Charge transfer with four strictly correlated electrons on 10 sites of a simple cubic lattice

A finite lattice model has four electrons, at most one per site. The sites are A (0,0,0), B (0,0,1), C (4,0,0), D (4,1,0), E (5,1,0), F (4,2,0), G (4,0,1), H (5,0,1), J (5,1,1), K (4,1,2). The Coulomb pair energy 60/r is rounded to w = 60, 42, 35, 30, 27, 24, 15, 15, 14, 13, 13, 12, 12, 12 at squared distances r² = 1, 2, 3, 4, 5, 6, 16, 17, 18, 20, 21, 25, 26, 27. For 0 ≤ x ≤ 0.7 the mean occupations are ρ = A x, B 0.25, C 0.75 − x, D 0.4, E 0.25 + x, F 0.35, G 0.45, H 0.5, J 0.7 − x, K 0.35. A plan is a mixture of configurations (lists of occupied sites) with these means, and V(x) is the least mean repulsion of any plan.

The pair energies are
   B  C  D  E  F  G  H  J  K
A 60 15 15 12 13 15 12 12 13
B    15 14 12 13 15 12 12 14
C       60 42 30 60 42 35 27
D          60 60 42 35 42 30
E             42 35 42 60 27
F                27 24 35 27
G                   60 42 42
H                      60 35
J                         42

Lower bounds. For a potential u on the sites, let c be the least of repulsion minus summed u over the 210 configurations. Averaging over a plan gives V(x) ≥ c + Σ u_i ρ_i(x), a line of slope u_A + u_E − u_C − u_J. Each u below is optimal at the stated x, and a configuration that attains c is in brackets.
1. At x = 0, u = (1, 0, 110, 113, 99, 65, 99, 96, 103, 58) has c = 179 − 327 = −148 (ACDJ) and Σuρ = 360.15 − 113x, so V ≥ 212.15 − 113x.
2. At x = 0.7, u = (1, 0, 75, 89, 90, 54, 83, 80, 79, 54) has c = 136 − 220 = −84 (ACEK) and Σuρ = 284.8 − 63x, so V ≥ 200.8 − 63x.
3. Lines 1 and 2 cross at x ≈ 0.23, where u = (1, 0, 81, 87, 93, 63, 85, 83, 93, 56) has c = 140 − 238 = −98 (ACFJ) and Σuρ = 305.3 − 80x, so V ≥ 207.3 − 80x.
4. Lines 1 and 3 cross at x ≈ 0.15, where u = (1, 0, 102, 105, 95, 65, 91, 88, 99, 58) has c = 179 − 307 = −128 (ACDJ) and Σuρ = 339.55 − 105x, so V ≥ 211.55 − 105x.
5. Lines 2 and 3 cross at x ≈ 0.38, where u = (1, 0, 78, 91, 90, 60, 79, 80, 83, 53) has c = 136 − 222 = −86 (ACEK) and Σuρ = 290.6 − 70x, so V ≥ 204.6 − 70x.
6. Lines 1 and 4 cross at x ≈ 0.08, where u = (1, 0, 106, 109, 95, 65, 95, 92, 99, 58) has c = 179 − 315 = −136 (ACDJ) and Σuρ = 347.95 − 109x, so V ≥ 211.95 − 109x.
7. Lines 3 and 4 cross at x = 0.17, where u = (1, 0, 86, 88, 94, 64, 90, 87, 98, 57) has c = 140 − 249 = −109 (ACFJ) and Σuρ = 318.15 − 89x, so V ≥ 209.15 − 89x.
8. Lines 3 and 5 cross at x = 0.27, where u = (1, 0, 78, 87, 90, 60, 79, 80, 87, 53) has c = 136 − 222 = −86 (ACEK) and Σuρ = 291.8 − 74x, so V ≥ 205.8 − 74x.
9. Lines 2 and 5 cross at x ≈ 0.54, where u = (1, 0, 75, 88, 89, 57, 79, 80, 82, 53) has c = 136 − 218 = −82 (ACEK) and Σuρ = 285.15 − 67x, so V ≥ 203.15 − 67x.
10. Lines 3 and 7 cross at x ≈ 0.21, where u = (1, 0, 82, 88, 94, 64, 86, 84, 95, 57) has c = 140 − 242 = −102 (ACFJ) and Σuρ = 309.75 − 82x, so V ≥ 207.75 − 82x.
11. Lines 5 and 9 cross at x ≈ 0.48, where u = (1, 0, 77, 90, 89, 59, 79, 80, 82, 53) has c = 136 − 220 = −84 (ACEK) and Σuρ = 288.15 − 69x, so V ≥ 204.15 − 69x.
12. Lines 2 and 9 cross at x ≈ 0.59, where u = (1, 0, 75, 89, 90, 57, 80, 80, 82, 54) has c = 136 − 220 = −84 (ACEK) and Σuρ = 286.6 − 66x, so V ≥ 202.6 − 66x.

Upper bounds. At both ends, and wherever the highest line changes, a plan attains it:
x = 0: 0.25 BDGJ + 0.25 CEHK + 0.2 CFGJ + 0.15 CFHJ + 0.05 CDHJ + 0.05 CDHK + 0.05 CDJK costs 0.25·167 + 0.25·215 + 0.2·229 + 0.15·226 + 0.05·274 + 0.05·229 + 0.05·236 = 212.15.
Lines 1 and 6, x = 0.2/4 = 0.05: 0.25 BDGJ + 0.25 CEHK + 0.15 CFGJ + 0.15 CFHJ + 0.05 ADGJ + 0.05 CDHK + 0.05 CDJK + 0.05 CEFH costs 0.25·167 + 0.25·215 + 0.15·229 + 0.15·226 + 0.05·168 + 0.05·229 + 0.05·236 + 0.05·222 = 206.5.
Lines 6 and 4, x = 0.4/4 = 0.1: 0.25 BDGJ + 0.25 CEHK + 0.1 ADGJ + 0.1 CEFH + 0.1 CFGJ + 0.1 CFHJ + 0.05 CDJK + 0.05 CFHK costs 0.25·167 + 0.25·215 + 0.1·168 + 0.1·222 + 0.1·229 + 0.1·226 + 0.05·236 + 0.05·185 = 201.05.
Lines 4 and 7, x = 2.4/16 = 0.15: 0.25 BDGJ + 0.25 CEHK + 0.15 ADGJ + 0.15 CEFH + 0.05 CFGJ + 0.05 CFHJ + 0.05 CFHK + 0.05 CFJK costs 0.25·167 + 0.25·215 + 0.15·168 + 0.15·222 + 0.05·229 + 0.05·226 + 0.05·185 + 0.05·196 = 195.8.
Lines 7 and 10, x = 1.4/7 = 0.2: 0.25 BDGJ + 0.25 CEHK + 0.2 CEFH + 0.15 ADGJ + 0.05 AFGJ + 0.05 CFHK + 0.05 CFJK costs 0.25·167 + 0.25·215 + 0.2·222 + 0.15·168 + 0.05·144 + 0.05·185 + 0.05·196 = 191.35.
Lines 10 and 3, x = 0.45/2 = 0.225: 0.25 BDGJ + 0.25 CEHK + 0.175 CEFH + 0.15 ADGJ + 0.05 AFGJ + 0.05 CFHK + 0.025 ACFJ + 0.025 CEFK + 0.025 EFHK costs 0.25·167 + 0.25·215 + 0.175·222 + 0.15·168 + 0.05·144 + 0.05·185 + 0.025·140 + 0.025·195 + 0.025·197 = 189.3.
Lines 3 and 8, x = 1.5/6 = 0.25: 0.25 BDGJ + 0.25 CEHK + 0.15 ADGJ + 0.15 CEFH + 0.05 ACFJ + 0.05 AEFG + 0.05 CFHK + 0.05 EFHK costs 0.25·167 + 0.25·215 + 0.15·168 + 0.15·222 + 0.05·140 + 0.05·144 + 0.05·185 + 0.05·197 = 187.3.
Lines 8 and 5, x = 1.2/4 = 0.3: 0.25 BDGJ + 0.25 CEHK + 0.15 ADGJ + 0.1 AEFH + 0.1 CEFH + 0.05 AEFG + 0.05 CEFK + 0.05 CFHK costs 0.25·167 + 0.25·215 + 0.15·168 + 0.1·145 + 0.1·222 + 0.05·144 + 0.05·195 + 0.05·185 = 183.6.
Lines 5 and 11, x = 0.45: 0.25 BDGJ + 0.2 AEFG + 0.2 CEHK + 0.15 ADEH + 0.05 ACEK + 0.05 AEFH + 0.05 CFHK + 0.05 EFHK costs 0.25·167 + 0.2·144 + 0.2·215 + 0.15·176 + 0.05·136 + 0.05·145 + 0.05·185 + 0.05·197 = 173.1.
Lines 11 and 9, x = 1/2 = 0.5: 0.25 AEFG + 0.2 BDGJ + 0.2 CEHK + 0.1 ADEH + 0.05 ACEK + 0.05 ADHK + 0.05 AEFH + 0.05 BDEH + 0.05 EFHK costs 0.25·144 + 0.2·167 + 0.2·215 + 0.1·176 + 0.05·136 + 0.05·140 + 0.05·145 + 0.05·175 + 0.05·197 = 169.65.
Lines 9 and 12, x = 0.55: 0.3 AEFG + 0.15 BDGJ + 0.15 CEHK + 0.1 ADEH + 0.1 BDEH + 0.05 ACEK + 0.05 ADHK + 0.05 AEHK + 0.05 EFHK costs 0.3·144 + 0.15·167 + 0.15·215 + 0.1·176 + 0.1·175 + 0.05·136 + 0.05·140 + 0.05·141 + 0.05·197 = 166.3.
Lines 12 and 2, x = 1.8/3 = 0.6: 0.35 AEFG + 0.15 BDEH + 0.1 AEHK + 0.1 BDGJ + 0.1 CEHK + 0.05 ACEK + 0.05 ADEH + 0.05 ADHK + 0.05 DEHK costs 0.35·144 + 0.15·175 + 0.1·141 + 0.1·167 + 0.1·215 + 0.05·136 + 0.05·176 + 0.05·140 + 0.05·229 = 163.
x = 0.7: 0.35 AEFG + 0.25 BDEH + 0.1 AEGK + 0.1 AEHK + 0.05 ACEK + 0.05 ADEH + 0.05 ADHK + 0.05 DEHK costs 0.35·144 + 0.25·175 + 0.1·144 + 0.1·141 + 0.05·136 + 0.05·176 + 0.05·140 + 0.05·229 = 156.7.
Mixing neighbouring plans attains it in between, so V is exact throughout. Its greatest sag below its end-to-end chord is 5.05, and relative to that the largest gap was 52% with 2 lines, 22% with 3 or 4, 6.3% with 5 or 6, 3.5% with 7 or 8, 0.77% with 9 and 0.74% with 10 or 11.

At a kink two potentials are optimal, so their difference stops a combination of counts n from fluctuating:
x | slope | in every optimal plan
0.05 | −113 → −109 | n(ABFK) = 1
0.1 | −109 → −105 | n(CDGH) = 2
0.15 | −105 → −89 | n(AB) − 15n(C) − 16n(D) = −15, and also n(CD) = 1
0.2 | −89 → −82 | 4n(CG) + 3n(HJ) = 7
0.225 | −82 → −80 | n(AB) − n(J) = 0
0.25 | −80 → −74 | n(ABD) − n(GJ) = 0
0.3 | −74 → −70 | n(D) − n(J) = 0
0.45 | −70 → −69 | n(ABGHK) = 2
0.5 | −69 → −67 | n(CDF) = 1
0.55 | −67 → −66 | n(DEGK) = 2
0.6 | −66 → −63 | n(G) − n(FJ) = 0
For any bias b between −105 and −89, V(x) − bx is least at x = 0.15.